A one-dimensional cluster A₂BC with contact forces

The real line holds two bosons A of mass 1, one particle B of mass 1 and one particle C of mass 9. H = Σpᵢ²/2mᵢ + Σgᵢⱼδ(xᵢ − xⱼ) over six pairs (ħ = 1), where g(AA) = −3, g(AB) = 2, g(AC) = −1 and g(BC) = −3. Is A₂BC stable, and where is the bottom E of its spectrum?

Decimal bounds, including those on the binding energy, are rounded outwards (lower ones down, upper ones up). Percentages come from the printed bounds.

A pair of reduced mass μ has the cusp exp(−κ|x|), with κ = −μg: κ(AA) = 3 × 1/2 = 3/2, κ(AB) = −2 × 1/2 = −1, κ(AC) = 1 × 9/10 = 9/10 and κ(BC) = 3 × 9/10 = 27/10. So A₂ is bound at −½ × 3/2 × 3 = −9/4, AC is bound at −½ × 9/10 × 1 = −9/20 and BC is bound at −½ × 27/10 × 3 = −81/20.

Hall–Post: the internal kinetic energy is the sum of the pairs' relative ones with weights (mᵢ + mⱼ)/12, and each weight divides that pair's energy. Dropping the AB repulsion leaves E ≥ −(9/4)/(1/6) − 2 × (9/20)/(5/6) − (81/20)/(5/6) = −486/25 = −19.4400.

Barta: E is at least the least Hψ/ψ of any positive ψ. The product ψ of the six cusps cancels every δ, and decays in each gap at the rate a = Σκ of the pairs spanning it. With vᵢ = −∂ᵢ ln ψ/mᵢ, the six orderings up to reflection have
ordering | a | v | Hψ/ψ = −Σ½mv²
AABC | 7/5, −1/5, 9/2 | −7/5, 8/5, −47/10, 1/2 | −49/50 − 32/25 − 2209/200 − 9/8 = −1443/100
AACB | 7/5, −1/5, 7/10 | −7/5, 8/5, −1/10, 7/10 | −49/50 − 32/25 − 9/200 − 49/200 = −51/20
ABAC | 7/5, 41/10, 9/2 | −7/5, −27/10, −2/5, 1/2 | −49/50 − 729/200 − 2/25 − 9/8 = −583/100
ABCA | 7/5, 41/10, 7/5 | −7/5, −27/10, 3/10, 7/5 | −49/50 − 729/200 − 81/200 − 49/50 = −601/100
ACAB | 7/5, 41/10, 7/10 | −7/5, −3/10, 17/5, 7/10 | −49/50 − 81/200 − 289/50 − 49/200 = −741/100
BAAC | 7/10, 41/10, 9/2 | −7/10, −17/5, −2/5, 1/2 | −49/200 − 289/50 − 2/25 − 9/8 = −723/100
The least value, in AABC, proves E ≥ −1443/100 = −14.4300. The rate between A₂ and BC is −1/5, so ψ is not normalizable and is no trial state.

The v need not be a gradient. Squaring ∂ᵢ + mᵢvᵢ proves E ≥ −max Σ½mv² whenever the separation speeds of two neighbours, before and after their exchange, add up to at least −2g: 6 for AA, −4 for AB, 2 for AC and 6 for BC. The optimum rounds to this, with v reversed and negated in mirror images.
ordering | v | Σ½mv²
AABC | −1.5, 1.5, −2.72, 0.3 | 6.3542
AACB | −1.83, 1.17, −0.23, 2.75 | 6.3782
ABAC | −1.62, −1.81, −1.36, 0.53 | 5.1391
ABCA | −1.88, −2.61, 0.42, 0.69 | 6.2051
ACAB | −1.45, −0.19, 3.21, 0 | 6.36575
BAAC | 0.01, −3.33, −0.33, 0.41 | 6.3554
In AABC, for instance, AA has 2 × 3 = 6, AB has −4.22 + 0.45 = −3.77 with ABAC and BC has 3.02 + 2.98 = 6 with AACB. Hence E ≥ −6.3782.

For an upper bound, let the rate in a gap depend freely on the two groups that it separates: a = 1.5 for A–ABC, 2.7 for B–A₂C, 2.7 for C–A₂B, 0.01 for A₂–BC and 4.5 for AB–AC.
ordering | probability | v | Σ½mv² | contacts Σga
AABC | 0.4976 | −1.5, 1.49, −2.69, 0.3 | 6.258 | −4.5 + 0.02 − 8.1 = −12.58
AACB | 0.4976 | −1.5, 1.49, −269/900, 2.7 | 6.282 | −4.5 − 0.01 − 8.1 = −12.61
ABAC | 0.0011 | −1.5, −3, 1.8, 0.3 | 7.650 | 3 + 9 − 2.7 = 9.3
ABCA | 0.0020 | −1.5, −3, 1/3, 1.5 | 7.250 | 3 − 13.5 − 1.5 = −12
ACAB | 0.0011 | −1.5, −1/3, 1.8, 2.7 | 6.890 | −1.5 − 4.5 + 5.4 = −0.6
BAAC | 0.0006 | −2.7, −1.8, 1.8, 0.3 | 7.290 | 5.4 − 13.5 − 2.7 = −10.8
The unrounded entries give E ≤ −6.2803, and sums of 3, 8 and 24 such functions, with identical particles told apart and then symmetrized, give −6.2990, −6.2995 and −6.2997 (0.83 s).

Against E ≤ −63/10, the energy of separated fragments, relative gaps are 209% for Hall–Post, 129% for Barta and 1.0% for the unrounded v, whose bound is −6.3657 (80 ms). Dropping the AB repulsion lowers that to −8.112.

The same bound on the fragments gives thresholds of −63/10 for A₂ + BC, at least −4.0566 for B + A₂C, at least −4.0501 for A + ABC, at least −2.2501 for C + A₂B and −9/20 for AB + AC. The upper bound is not below the value for A₂ + BC, so stability is left open, but the binding energy cannot exceed 0.0657.